# One sum-of-squares proof for a whole range of a parameter: one Cu–N σ bond and two unpaired electrons of CuN at 1.95 Å

CuN, with its nuclei 1.95 Å apart along z. We keep 4 electrons in 4 localized ROHF/def2-TZVP orbitals of the triplet, and freeze the other 32. Filled in the mean field: 1 = σ(Cu–N). Half filled: 2 = py(N), 3 = px(N). Empty: 4 = σ*(Cu–N). Only the repulsion integrals that round to at least 30 millihartree in size are kept, and the mean field of the others is included in h.

H = Σ h_pq E_pq + ½ Σ (pq|rs) (E_pq E_rs − δ_qr E_ps), where E_pq = a†_p↑ a_q↑ + a†_p↓ a_q↓. It is defined by these rounded integrals, in units of 10 millihartree, with h_pq = h_qp and (pq|rs) = (qp|rs) = (rs|pq). Any others are zero.
h11 = −211, h22 = −201, h33 = −201, h44 = −112, h14 = 42
(11|11) = 60, (11|22) = 53, (11|33) = 53, (11|44) = 34, (22|22) = 65, (22|33) = 59, (22|44) = 31, (33|33) = 65, (33|44) = 31, (44|44) = 30
(12|12) = 4, (13|13) = 4, (14|14) = 8, (23|23) = 3
(11|14) = −13, (22|14) = −14, (33|14) = −14

Bounds in tables are rounded outwards, and gaps and percentages come from the printed numbers. Means, estimates and other approximate numbers below are rounded one at a time, so a list of them can miss its exact total in the last digit, and one that shows as zero may just be small.

Write E12 for E_pq with p = 1 and q = 2, n1 = E11, T12 = E12 + E21 and d1 = n1 (n1 − 1)/2. Consider H + λW for 0 ≤ λ ≤ 1, with
W = −15 T14
At λ = 1 this mixes orbitals 1 and 4, as an electric field would. Let E(λ) be the lowest energy of 4 electrons in a triplet with the symmetry of the configurations below, which H and W don't connect to any others. Bounds on a grid of values give only the chords between them. The aim is a curved lower bound for every λ at once, by interpolating between sums of squares for the two ends.

## The matrices

Use these orthogonal configurations, where |2↑↑0⟩ means a†_1↑ a†_1↓ a†_2↑ a†_3↑ acting on the vacuum, and so on:
φ1 = |2↑↑0⟩
φ2 = |↑↓↑↑⟩ − |↓↑↑↑⟩
φ3 = 2|↑↑↓↑⟩ − |↑↓↑↑⟩ − |↓↑↑↑⟩
φ4 = 3|↑↑↑↓⟩ − |↑↑↓↑⟩ − |↑↓↑↑⟩ − |↓↑↑↑⟩
φ5 = |0↑↑2⟩
Their squared norms form the diagonal matrix G = (1, 2, 6, 12, 1). Measure all energies from −504. The lower triangle of ⟨φi|H + 504|φj⟩, which we now call H, is
φ1: 0
φ2: 1, 73
φ3: 1, 11, 197
φ4: 4, 32, 32, 380
φ5: 8, 14, 14, 56, 88
The nonzero elements of ⟨φi|W|φj⟩, with i ≥ j, are
W21 = −15, W31 = −15, W41 = −60, W52 = −15, W53 = −15, W54 = −60

## Upper bounds

Any fixed vector x of coefficients has an energy that is linear in λ, and so gives an upper bound for every λ. Diagonalize numerically at the start, the middle and the end, and scale and round each ground state:
x = (10, 0, 0, 0, −1) gives E(λ) ≤ (−72)/101 ≈ −0.71
x = (50, 3, 1, 3, −6) gives E(λ) ≤ (2388 − 21120 λ)/2668 ≈ 0.90 − 7.92 λ
x = (50, 6, 2, 5, −4) gives E(λ) ≤ (13612 − 38640 λ)/2912 ≈ 4.67 − 13.27 λ

## The two ends, and the chord

A symmetric matrix is a sum of squares if Gaussian elimination meets only positive pivots, since each step completes one square. Take energies just under the computed ones at the ends, and lower them by small margins that are chosen later:
M = H + 0.75 G has pivots of about 0.75, 73, 199, 355 and 2.8.
N = H + W + 8.64 G has pivots of about 8.6, 68, 224, 48 and 5.5.
So (1 − λ) M + λ N is a sum of squares too, and E(λ) ≥ −0.75 − 7.89 λ. This says that E is concave. At λ = ½ the chord is about 1.64 below the upper bound, with both rounded outwards as in the table at the end, so there may be room to add κ λ(1 − λ), with κ up to about 6.56.

## Adding a curvature

Multiplying the linear terms by (1 − λ) + λ = 1 gives
(1 − λ) M + λ N − κ λ(1 − λ) G = (1 − λ)² M + λ² N + λ(1 − λ)(M + N − κG).
So it is enough that M + N − κG be positive. But M + N is twice the matrix at λ = ½, measured from the chord, so this allows only about half the room. Here and below, we find the largest κ that works by diagonalizing numerically, and round it down. With κ = 3.23 its pivots are about 6.2, 131, 403, 373 and 0.83.

## Interpolating inside the squares

The other half is lost because (1 − λ)² M + λ² N doesn't vanish on the ground state at λ. Let A and B be the square roots (G^(−½) M G^(−½))^½ G^½ and (G^(−½) N G^(−½))^½ G^½, so that AᵀA = M and BᵀB = N. A nearly annihilates the first ground state and B the last, so if those states are similar, A and B map a state in between to nearly opposite vectors, and C = (1 − λ) A + λ B nearly annihilates it. For any A and B, the matrix above equals
CᵀC + (1 − λ)² (M − AᵀA) + λ² (N − BᵀB) + λ(1 − λ)(M + N − AᵀB − BᵀA − κG).
To leave room for rounding them to one decimal, use M − 0.02 G and N − 0.02 G under the square roots, and multiply A by 0.94 and B by 0.94. Those multiples of G are the margins. To find them and the two factors, we back off in small steps until M − AᵀA and N − BᵀB are positive. We keep the first choice that works, which need not give the best bound. The rows of A are then
(0.1, 0, 0, 0.1, 0.8)
(0, 8, 0.5, 1.6, 0.6)
(0, 0.3, 13.3, 0.9, 0.3)
(0, 0.7, 0.7, 18.1, 1)
(0.8, 0.8, 0.8, 3.4, 8.7)
and those of B are
(1.1, −1.5, −1.5, −7.2, 0.7)
(−1.1, 8.8, 0.4, 1, 0)
(−0.6, 0.2, 14.7, 0.6, 0)
(−2.1, 0.4, 0.4, 19.4, 0)
(0.7, 0, 0, 0.1, 9.2)

M − AᵀA has pivots of about 0.10, 8.0, 22, 30 and 0.18, and N − BᵀB of about 0.96, 7.3, 24, 7.0 and 2.8. The lower triangle of M + N − AᵀB − BᵀA is
φ1: 8.05
φ2: −2.96, 23.3
φ3: −3.41, 6.77, 58.36
φ4: −13.54, 20.81, 20.9, 166.88
φ5: 4.54, 1.1, 1.79, 5.36, 24.19
Subtracting κG with κ = 4.88 leaves pivots of about 3.2, 11, 24, 44 and 0.055. That is 74% of the room.

## Result

All the pivots' signs were checked in exact arithmetic, so for every λ from 0 to 1 it is proved that, measured from −504,
E(λ) ≥ −0.75 − 7.89 λ + 4.88 λ(1 − λ).
The table compares this with the best of the three upper bounds, and with diagonalizing in floating point, which isn't part of the proof.

| λ | chord | lower bound | upper bound | computed E |
| --- | --- | --- | --- | --- |
| 0 | −0.75 | −0.75 | −0.71 | −0.73 |
| 0.25 | −2.73 | −1.81 | −1.08 | −1.41 |
| 0.5 | −4.70 | −3.48 | −3.06 | −3.08 |
| 0.75 | −6.67 | −5.76 | −5.27 | −5.52 |
| 1 | −8.64 | −8.64 | −8.59 | −8.61 |

# The same method for one C–N π bond and one lone pair of the molecule N=C1NC1N with its H6–N1–C2–N3 dihedral at 180°

The molecule C₂H₅N₃ (SMILES N=C1NC1N, with its heavy atoms numbered from the left), turned about its N1–C2 bond so that the dihedral H6–N1–C2–N3 is 180° (from 176°). Bond lengths in Å: N1–C2 1.25. We keep 4 electrons in 3 atom-centred combinations of RHF/6-31G orbitals, and freeze the other 34. They are 1 = p(N1), 2 = p(C2), 3 = sp(N3). Only the Coulomb integrals (pp|qq) are kept, and the mean field of the others is included in h.

H = Σ h_pq E_pq + ½ Σ (pq|rs) (E_pq E_rs − δ_qr E_ps), where E_pq = a†_p↑ a_q↑ + a†_p↓ a_q↓. It is defined by these rounded integrals, in units of 5 millihartree, with h_pq = h_qp and (pq|rs) = (qp|rs) = (rs|pq). Any others are zero.
h11 = −261, h22 = −278, h33 = −338, h12 = −36, h13 = 6, h23 = −27
(11|11) = 142, (11|22) = 72, (11|33) = 40, (22|22) = 128, (22|33) = 64, (33|33) = 150

Consider H + λW for 0 ≤ λ ≤ 1, with
W = −55 n2
At λ = 1 this lowers the level of orbital 2, as a nearby charge or a substituent might. Let E(λ) be the lowest energy of 4 electrons in a singlet.

## The matrices

Use these orthogonal configurations, where |2↑↓⟩ means a†_1↑ a†_1↓ a†_2↑ a†_3↓ acting on the vacuum, and so on:
φ1 = |220⟩
φ2 = |2↑↓⟩ − |2↓↑⟩
φ3 = |202⟩
φ4 = |↑2↓⟩ − |↓2↑⟩
φ5 = |↑↓2⟩ − |↓↑2⟩
φ6 = |022⟩
Their squared norms form the diagonal matrix G = (1, 2, 1, 2, 2, 1). Measure all energies from −785. The lower triangle of ⟨φi|H + 785|φj⟩, which we now call H, is
φ1: 265
φ2: −54, 154
φ3: 0, −54, 39
φ4: 12, 72, 0, 140
φ5: 0, −12, −72, 54, 0
φ6: 0, 0, 0, 12, −72, 87
The nonzero elements of ⟨φi|W|φj⟩, with i ≥ j, are
W11 = −110, W22 = −110, W44 = −220, W55 = −110, W66 = −110

## Upper bounds

Diagonalize numerically at the start, the middle and the end, and scale and round each ground state:
x = (3, 16, 44, −16, 50, 26) gives E(λ) ≤ (−526851 − 434830 λ)/8645 ≈ −60.94 − 50.30 λ
x = (4, 15, 35, −20, 50, 32) gives E(λ) ≤ (−500307 − 502150 λ)/8515 ≈ −58.76 − 58.97 λ
x = (4, 15, 28, −27, 50, 40) gives E(λ) ≤ (−481346 − 637890 λ)/9308 ≈ −51.71 − 68.53 λ

## The two ends, and the chord

Take energies just under the computed ones at the ends, and lower them by small margins that are chosen later:
M = H + 60.98 G has pivots of about 326, 267, 89, 239, 39 and 0.32.
N = H + W + 120.27 G has pivots of about 275, 274, 149, 138, 63 and 0.12.
So (1 − λ) M + λ N is a sum of squares too, and E(λ) ≥ −60.98 − 59.29 λ. At λ = ½ the chord is about 2.39 below the upper bound, with both rounded outwards as in the table at the end, so there may be room to add κ λ(1 − λ), with κ up to about 9.56.

## Adding a curvature

Multiplying the linear terms by (1 − λ) + λ = 1 gives
(1 − λ) M + λ N − κ λ(1 − λ) G = (1 − λ)² M + λ² N + λ(1 − λ)(M + N − κG).
So it is enough that M + N − κG be positive. With κ = 4.73 its pivots are about 597, 531, 233, 367, 98 and 0.078.

## Interpolating inside the squares

Let A and B be the square roots (G^(−½) M G^(−½))^½ G^½ and (G^(−½) N G^(−½))^½ G^½, so that AᵀA = M and BᵀB = N.
To leave room for rounding them to one decimal, use M − 0.02 G and N − 0.02 G under the square roots, and multiply A by 0.9 and B by 0.94. The rows of A are then
(16.2, −1.7, −0.1, 0.5, −0.2, 0)
(−1.2, 14.3, −2, 2.4, −1.6, −0.3)
(−0.1, −2.9, 7.8, 0.9, −5.4, −0.7)
(0.4, 2.4, 0.6, 14, 2.8, 0.7)
(−0.1, −1.6, −3.8, 2.8, 6.4, −3)
(0, −0.4, −0.7, 1, −4.3, 10.5)
and those of B are
(15.5, −1.9, −0.1, 0.7, −0.2, −0.1)
(−1.3, 15.2, −1.8, 2.8, −1.6, −0.4)
(−0.1, −2.5, 11.3, 0.9, −4.4, −0.7)
(0.5, 2.8, 0.7, 10.8, 3.6, 1.1)
(−0.2, −1.6, −3.1, 3.6, 7.2, −3.7)
(−0.1, −0.6, −0.7, 1.6, −5.3, 8.4)

M − AᵀA has pivots of about 62, 50, 17, 46, 7.1 and 0.0081, and N − BᵀB of about 33, 31, 17, 16, 7.1 and 0.097. The lower triangle of M + N − AᵀB − BᵀA is
φ1: 95.47
φ2: −17.42, 85.78
φ3: −1.4, −15.05, 50.37
φ4: 1.27, 20.84, 0.75, 80.98
φ5: 0.09, −3.2, −18.42, 13.72, 41.88
φ6: −0.1, 0.67, 0.74, 0.11, −20.55, 43.89
Subtracting κG with κ = 7.91 leaves pivots of about 88, 66, 39, 58, 11 and 0.077. That is 83% of the room.

## Result

All the pivots' signs were checked in exact arithmetic, so for every λ from 0 to 1 it is proved that, measured from −785,
E(λ) ≥ −60.98 − 59.29 λ + 7.91 λ(1 − λ).
The table compares this with the best of the three upper bounds, and with diagonalizing in floating point, which isn't part of the proof.

| λ | chord | lower bound | upper bound | computed E |
| --- | --- | --- | --- | --- |
| 0 | −60.98 | −60.98 | −60.94 | −60.96 |
| 0.25 | −75.81 | −74.32 | −73.51 | −74.02 |
| 0.5 | −90.63 | −88.65 | −88.24 | −88.26 |
| 0.75 | −105.45 | −103.97 | −103.11 | −103.66 |
| 1 | −120.27 | −120.27 | −120.24 | −120.25 |

# The same method for one N–S π bond and two lone pairs of the molecule C=CN=S with its C2–N bond stretched to 1.60 Å

The molecule C₂H₃NS (SMILES C=CN=S, with its heavy atoms numbered from the left), with its C2–N bond stretched from 1.35 to 1.60 Å. It lies in the xy plane. Bond lengths in Å: N–S 1.57. We keep 6 electrons in 4 localized RHF/cc-pVDZ orbitals, and freeze the other 32. Filled in the mean field: 1 = sp(N), 2 = πz(N–S), 3 = p(S). Empty: 4 = πz*(N–S). Only the repulsion integrals that round to at least 30 millihartree in size are kept, and the mean field of the others is included in h.

H = Σ h_pq E_pq + ½ Σ (pq|rs) (E_pq E_rs − δ_qr E_ps), where E_pq = a†_p↑ a_q↑ + a†_p↓ a_q↓. It is defined by these rounded integrals, in units of 10 millihartree, with h_pq = h_qp and (pq|rs) = (qp|rs) = (rs|pq). Any others are zero.
h11 = −274, h22 = −242, h33 = −211, h44 = −226, h13 = −7, h24 = −22
(11|11) = 78, (11|22) = 42, (11|33) = 27, (11|44) = 49, (22|22) = 43, (22|33) = 36, (22|44) = 44, (33|33) = 47, (33|44) = 34, (44|44) = 47
(12|12) = 3, (14|14) = 5, (24|24) = 14
(11|24) = 18, (22|24) = 4, (33|24) = −7, (44|24) = 8
(12|14) = 4

Consider H + λW for 0 ≤ λ ≤ 1, with
W = −7(E42² + E24²)
At λ = 1 this switches off the term that moves a pair between orbitals 2 and 4. Let E(λ) be the lowest energy of 6 electrons in a singlet with the symmetry of the configurations below, which H and W don't connect to any others.

## The matrices

Use these orthogonal configurations, where |2↑2↓⟩ means a†_1↑ a†_1↓ a†_2↑ a†_3↑ a†_3↓ a†_4↓ acting on the vacuum, and so on:
φ1 = |2220⟩
φ2 = |2202⟩
φ3 = |2↑2↓⟩ − |2↓2↑⟩
φ4 = |2022⟩
φ5 = |↑2↓2⟩ − |↓2↑2⟩
φ6 = |0222⟩
Their squared norms form the diagonal matrix G = (1, 1, 2, 1, 2, 1). Measure all energies from −872. The lower triangle of ⟨φi|H + 872|φj⟩, which we now call H, is
φ1: 0
φ2: 0, 52
φ3: 0, 0, 78
φ4: 14, 0, 8, 52
φ5: 0, −14, 0, 0, 60
φ6: 5, 0, −8, 3, −14, 79
The nonzero elements of ⟨φi|W|φj⟩, with i ≥ j, are
W41 = −14

## Upper bounds

Diagonalize numerically at the start, the middle and the end, and scale and round each ground state:
x = (100, 0, 2, −25, −1, −5) gives E(λ) ≤ (−40183 + 70000 λ)/10660 ≈ −3.77 + 6.57 λ
x = (100, 0, 1, −13, −1, −6) gives E(λ) ≤ (−30442 + 36400 λ)/10209 ≈ −2.98 + 3.57 λ
x = (100, 0, −1, 0, −2, −7) gives E(λ) ≤ (−3315)/10059 ≈ −0.33

## The two ends, and the chord

Take energies just under the computed ones at the ends, and lower them by small margins that are chosen later:
M = H + 3.8 G has pivots of about 3.8, 56, 86, 3.5, 64 and 10.
N = H + W + 0.36 G has pivots of about 0.36, 52, 79, 52, 57 and 5.4.
So (1 − λ) M + λ N is a sum of squares too, and E(λ) ≥ −3.8 + 3.44 λ. At λ = ½ the chord is about 0.89 below the upper bound, with both rounded outwards as in the table at the end, so there may be room to add κ λ(1 − λ), with κ up to about 3.56.

## Adding a curvature

Multiplying the linear terms by (1 − λ) + λ = 1 gives
(1 − λ) M + λ N − κ λ(1 − λ) G = (1 − λ)² M + λ² N + λ(1 − λ)(M + N − κG).
So it is enough that M + N − κG be positive. With κ = 1.75 its pivots are about 2.4, 106, 161, 23, 117 and 2.1.

## Interpolating inside the squares

Let A and B be the square roots (G^(−½) M G^(−½))^½ G^½ and (G^(−½) N G^(−½))^½ G^½, so that AᵀA = M and BᵀB = N.
To leave room for rounding them to one decimal, use M − 0.02 G and N − 0.02 G under the square roots, and multiply A by 0.9 and B by 0.9. The rows of A are then
(0.5, 0, −0.1, 1.6, 0.1, 0.4)
(0, 6.7, 0, 0, −1, 0)
(−0.1, 0, 8.3, 0.4, 0, −0.3)
(1.6, 0, 0.5, 6.5, 0, 0.1)
(0, −0.7, 0, 0, 7.3, −0.6)
(0.4, 0, −0.5, 0.1, −0.9, 8.1)
and those of B are
(0.1, 0, 0, 0, 0.1, 0.5)
(0, 6.5, 0, 0, −1, 0)
(0, 0, 7.9, 0.4, 0, −0.3)
(0, 0, 0.5, 6.5, 0, 0.2)
(0.1, −0.7, 0, 0, 6.9, −0.6)
(0.5, 0, −0.5, 0.2, −0.9, 8)

M − AᵀA has pivots of about 0.82, 10, 16, 1.2, 11 and 0.046, and N − BᵀB of about 0.090, 9.6, 15, 9.5, 10 and 1.4. The lower triangle of M + N − AᵀB − BᵀA is
φ1: 3.66
φ2: 0.07, 20.08
φ3: 0.45, 0, 32.18
φ4: 3.35, 0, 3.17, 23.3
φ5: 0.02, −4.86, −0.89, 0.11, 23.94
φ6: 2.17, −0.84, −3.19, 1.07, −5.08, 31.22
Subtracting κG with κ = 2.95 leaves pivots of about 0.71, 17, 26, 4.5, 17 and 0.79. That is 83% of the room.

## Result

All the pivots' signs were checked in exact arithmetic, so for every λ from 0 to 1 it is proved that, measured from −872,
E(λ) ≥ −3.8 + 3.44 λ + 2.95 λ(1 − λ).
The table compares this with the best of the three upper bounds, and with diagonalizing in floating point, which isn't part of the proof.

| λ | chord | lower bound | upper bound | computed E |
| --- | --- | --- | --- | --- |
| 0 | −3.80 | −3.80 | −3.76 | −3.77 |
| 0.25 | −2.94 | −2.39 | −2.12 | −2.30 |
| 0.5 | −2.08 | −1.35 | −1.19 | −1.20 |
| 0.75 | −1.22 | −0.67 | −0.32 | −0.54 |
| 1 | −0.36 | −0.36 | −0.32 | −0.33 |

# The same method for one F–F σ bond and two lone pairs of F₂ at 1.23 Å

F₂, with its nuclei 1.23 Å apart along z. We keep 6 electrons in 4 localized RHF/cc-pVTZ orbitals, and freeze the other 12. Filled in the mean field: 1 = p(F1), 2 = p(F2), 3 = σ(F1–F2). Empty: 4 = σ*(F1–F2). Only the repulsion integrals that round to at least 30 millihartree in size are kept, and the mean field of the others is included in h.

H = Σ h_pq E_pq + ½ Σ (pq|rs) (E_pq E_rs − δ_qr E_ps), where E_pq = a†_p↑ a_q↑ + a†_p↓ a_q↓. It is defined by these rounded integrals, in units of 10 millihartree, with h_pq = h_qp and (pq|rs) = (qp|rs) = (rs|pq). Any others are zero.
h11 = −378, h22 = −378, h33 = −482, h44 = −368, h12 = −12
(11|11) = 94, (11|22) = 39, (11|33) = 68, (11|44) = 67, (22|22) = 94, (22|33) = 68, (22|44) = 67, (33|33) = 92, (33|44) = 82, (44|44) = 81
(13|13) = 4, (14|14) = 3, (23|23) = 4, (24|24) = 3, (34|34) = 26
(11|34) = 21, (22|34) = −21
(13|14) = 3, (23|24) = −3

Consider H + λW for 0 ≤ λ ≤ 1, with
W = −964 − 74 n1 − 74 n2 − 126 n3 + 32 n4 − 12 T12 − H
At λ = 1 this replaces H by its spin-averaged Fock operator, with a constant that keeps the mean-field energy fixed. Perturbation theory follows this path backwards, starting at λ = 1 and switching the correlation on. Let E(λ) be the lowest energy of 6 electrons in a singlet with the symmetry of the configurations below, which H and W don't connect to any others.

## The matrices

Use these orthogonal configurations, where |22↑↓⟩ means a†_1↑ a†_1↓ a†_2↑ a†_2↓ a†_3↑ a†_4↓ acting on the vacuum, and so on:
φ1 = |2220⟩
φ2 = |22↑↓⟩ − |22↓↑⟩
φ3 = |2202⟩
φ4 = |2022⟩
φ5 = |↑↓22⟩ − |↓↑22⟩
φ6 = |0222⟩
Their squared norms form the diagonal matrix G = (1, 2, 1, 1, 2, 1). Measure all energies from −1512. The lower triangle of ⟨φi|H + 1512|φj⟩, which we now call H, is
φ1: 0
φ2: 0, 256
φ3: 26, 0, 213
φ4: 3, 6, 4, 125
φ5: 0, 0, 0, −24, 140
φ6: 3, −6, 4, 0, −24, 125
and that of ⟨φi|W|φj⟩ is
φ1: 0
φ2: 0, 60
φ3: −26, 0, 103
φ4: −3, −6, −4, 87
φ5: 0, 0, 0, 0, 284
φ6: −3, 6, −4, 0, 0, 87

## Upper bounds

Diagonalize numerically at the start, the middle and the end, and scale and round each ground state:
x = (50, 0, −6, −1, 0, −1) gives E(λ) ≤ (−8186 + 19986 λ)/2538 ≈ −3.23 + 7.87 λ
x = (100, 0, −5, −1, 0, −1) gives E(λ) ≤ (−21545 + 29869 λ)/10027 ≈ −2.15 + 2.98 λ
x = (1, 0, 0, 0, 0, 0) gives E(λ) ≤ 0

## The two ends, and the chord

Take energies just under the computed ones at the ends, and lower them by small margins that are chosen later:
M = H + 3.27 G has pivots of about 3.3, 263, 9.5, 84, 140 and 52.
N = H + W + 0.03 G has pivots of about 0.030, 316, 316, 212, 421 and 211.
So (1 − λ) M + λ N is a sum of squares too, and E(λ) ≥ −3.27 + 3.24 λ. At λ = ½ the chord is about 1.00 below the upper bound, with both rounded outwards as in the table at the end, so there may be room to add κ λ(1 − λ), with κ up to about 4.00.

## Adding a curvature

Multiplying the linear terms by (1 − λ) + λ = 1 gives
(1 − λ) M + λ N − κ λ(1 − λ) G = (1 − λ)² M + λ² N + λ(1 − λ)(M + N − κG).
So it is enough that M + N − κG be positive. With κ = 1.97 its pivots are about 1.3, 575, 22, 196, 555 and 81.

## Interpolating inside the squares

Let A and B be the square roots (G^(−½) M G^(−½))^½ G^½ and (G^(−½) N G^(−½))^½ G^½, so that AᵀA = M and BᵀB = N.
To leave room for rounding them to one decimal, use M − 0.03 G and N − 0.02 G under the square roots, and multiply A by 0.9 and B by 0.97. The rows of A are then
(0.3, 0, 1.6, 0.2, 0.1, 0.2)
(0, 14.6, 0, 0.2, 0, −0.2)
(1.6, 0, 13.1, 0.1, 0, 0.1)
(0.2, 0.2, 0.1, 10.2, −1.1, 0)
(0, 0, 0, −0.8, 10.8, −0.8)
(0.2, −0.2, 0.1, 0, −1.1, 10.2)
and those of B are
(0.1, 0, 0, 0, 0, 0)
(0, 17.2, 0, 0, 0, 0)
(0, 0, 17.2, 0, 0, 0)
(0, 0, 0, 14.1, −0.8, 0)
(0, 0, 0, −0.6, 19.9, −0.6)
(0, 0, 0, 0, −0.8, 14.1)

M − AᵀA has pivots of about 0.54, 49, 4.2, 17, 20 and 6.5, and N − BᵀB of about 0.020, 20, 20, 13, 27 and 13. The lower triangle of M + N − AᵀB − BᵀA is
φ1: 3.24
φ2: 0, 76.36
φ3: −1.68, 0, 81.66
φ4: 0.16, −0.26, 0.87, 51.7
φ5: 0.31, 0, 0.16, −1.93, 137.24
φ6: 0.16, 0.26, 0.87, −0.96, −1.93, 51.7
Subtracting κG with κ = 3.2 leaves pivots of about 0.040, 70, 7.9, 41, 100 and 35. That is 80% of the room.

## Result

All the pivots' signs were checked in exact arithmetic, so for every λ from 0 to 1 it is proved that, measured from −1512,
E(λ) ≥ −3.27 + 3.24 λ + 3.2 λ(1 − λ).
The table compares this with the best of the three upper bounds, and with diagonalizing in floating point, which isn't part of the proof.

| λ | chord | lower bound | upper bound | computed E |
| --- | --- | --- | --- | --- |
| 0 | −3.27 | −3.27 | −3.22 | −3.23 |
| 0.25 | −2.46 | −1.86 | −1.40 | −1.64 |
| 0.5 | −1.65 | −0.85 | −0.65 | −0.66 |
| 0.75 | −0.84 | −0.24 | 0.00 | −0.15 |
| 1 | −0.03 | −0.03 | 0.00 | 0.00 |

# The same method for one F–F σ bond and two lone pairs of F₂ at 1.65 Å

F₂, with its nuclei 1.65 Å apart along z. We keep 6 electrons in 4 localized RHF/cc-pVTZ orbitals, and freeze the other 12. Filled in the mean field: 1 = p(F1), 2 = p(F2), 3 = σ(F1–F2). Empty: 4 = σ*(F1–F2). Only the repulsion integrals that round to at least 30 millihartree in size are kept, and the mean field of the others is included in h.

H = Σ h_pq E_pq + ½ Σ (pq|rs) (E_pq E_rs − δ_qr E_ps), where E_pq = a†_p↑ a_q↑ + a†_p↓ a_q↓. It is defined by these rounded integrals, in units of 10 millihartree, with h_pq = h_qp and (pq|rs) = (qp|rs) = (rs|pq). Any others are zero.
h11 = −343, h22 = −343, h33 = −374, h44 = −343, h12 = −4
(11|11) = 93, (11|22) = 30, (11|33) = 58, (11|44) = 60, (22|22) = 93, (22|33) = 58, (22|44) = 60, (33|33) = 67, (33|44) = 66, (44|44) = 69
(14|14) = 3, (24|24) = 3, (34|34) = 28
(11|34) = 25, (22|34) = −25

Consider H + λW for 0 ≤ λ ≤ 1, with
W = −837 − 74 n1 − 74 n2 − 75 n3 − 5 n4 − 4 T12 − H
At λ = 1 this replaces H by its spin-averaged Fock operator, with a constant that keeps the mean-field energy fixed. Perturbation theory follows this path backwards, starting at λ = 1 and switching the correlation on. Let E(λ) be the lowest energy of 6 electrons in a singlet with the symmetry of the configurations below, which H and W don't connect to any others.

## The matrices

Use these orthogonal configurations, where |↑↓22⟩ means a†_1↑ a†_2↓ a†_3↑ a†_3↓ a†_4↑ a†_4↓ acting on the vacuum, and so on:
φ1 = |2220⟩
φ2 = |2202⟩
φ3 = |2022⟩
φ4 = |↑↓22⟩ − |↓↑22⟩
φ5 = |0222⟩
Their squared norms form the diagonal matrix G = (1, 1, 1, 2, 1). Measure all energies from −1283. The lower triangle of ⟨φi|H + 1283|φj⟩, which we now call H, is
φ1: 0
φ2: 28, 68
φ3: 3, 0, 66
φ4: 0, 0, −8, 6
φ5: 3, 0, 0, −8, 66
The nonzero elements of ⟨φi|W|φj⟩, with i ≥ j, are
W21 = −28, W22 = 72, W31 = −3, W33 = 72, W44 = 270, W51 = −3, W55 = 72

## Upper bounds

Diagonalize numerically at the start, the middle and the end, and scale and round each ground state:
x = (20, −7, −1, −1, −1) gives E(λ) ≤ (−4642 + 12022 λ)/453 ≈ −10.25 + 26.54 λ
x = (50, −7, −1, 0, −1) gives E(λ) ≤ (−16736 + 23872 λ)/2551 ≈ −6.56 + 9.36 λ
x = (1, 0, 0, 0, 0) gives E(λ) ≤ 0

## The two ends, and the chord

Take energies just under the computed ones at the ends, and lower them by small margins that are chosen later:
M = H + 10.29 G has pivots of about 10, 2.1, 44, 25 and 12.
N = H + W + 0.03 G has pivots of about 0.030, 140, 138, 276 and 138.
So (1 − λ) M + λ N is a sum of squares too, and E(λ) ≥ −10.29 + 10.26 λ. At λ = ½ the chord is about 3.28 below the upper bound, with both rounded outwards as in the table at the end, so there may be room to add κ λ(1 − λ), with κ up to about 13.12.

## Adding a curvature

Multiplying the linear terms by (1 − λ) + λ = 1 gives
(1 − λ) M + λ N − κ λ(1 − λ) G = (1 − λ)² M + λ² N + λ(1 − λ)(M + N − κG).
So it is enough that M + N − κG be positive. With κ = 6.53 its pivots are about 3.8, 4.9, 106, 287 and 3.9.

## Interpolating inside the squares

Let A and B be the square roots (G^(−½) M G^(−½))^½ G^½ and (G^(−½) N G^(−½))^½ G^½, so that AᵀA = M and BᵀB = N.
To leave room for rounding them to one decimal, use M − 0.02 G and N − 0.02 G under the square roots, and multiply A by 0.97 and B by 0.97. The rows of A are then
(1.1, 2.9, 0.3, 0.1, 0.3)
(2.9, 8.1, −0.1, 0, −0.1)
(0.3, −0.1, 8.5, −0.6, 0)
(0.1, 0, −0.4, 4.9, −0.4)
(0.3, −0.1, 0, −0.6, 8.5)
and those of B are
(0.1, 0, 0, 0, 0)
(0, 11.5, 0, 0, 0)
(0, 0, 11.4, −0.3, 0)
(0, 0, −0.2, 16.1, −0.2)
(0, 0, 0, −0.3, 11.4)

M − AᵀA has pivots of about 0.48, 0.28, 2.5, 1.4 and 1.3, and N − BᵀB of about 0.020, 7.8, 8.0, 16 and 7.9. The lower triangle of M + N − AᵀB − BᵀA is
φ1: 10.1
φ2: −5.64, 32.02
φ3: −0.43, 2.29, 20.36
φ4: −1.44, −0.06, 0.81, 144.14
φ5: −0.43, 2.29, −0.16, 0.81, 20.36
Subtracting κG with κ = 8.71 leaves pivots of about 1.4, 0.43, 11, 38 and 8.7. That is 66% of the room.

## Result

All the pivots' signs were checked in exact arithmetic, so for every λ from 0 to 1 it is proved that, measured from −1283,
E(λ) ≥ −10.29 + 10.26 λ + 8.71 λ(1 − λ).
The table compares this with the best of the three upper bounds, and with diagonalizing in floating point, which isn't part of the proof.

| λ | chord | lower bound | upper bound | computed E |
| --- | --- | --- | --- | --- |
| 0 | −10.29 | −10.29 | −10.24 | −10.27 |
| 0.25 | −7.73 | −6.10 | −4.22 | −4.96 |
| 0.5 | −5.16 | −2.99 | −1.88 | −1.89 |
| 0.75 | −2.60 | −0.97 | 0.00 | −0.41 |
| 1 | −0.03 | −0.03 | 0.00 | 0.00 |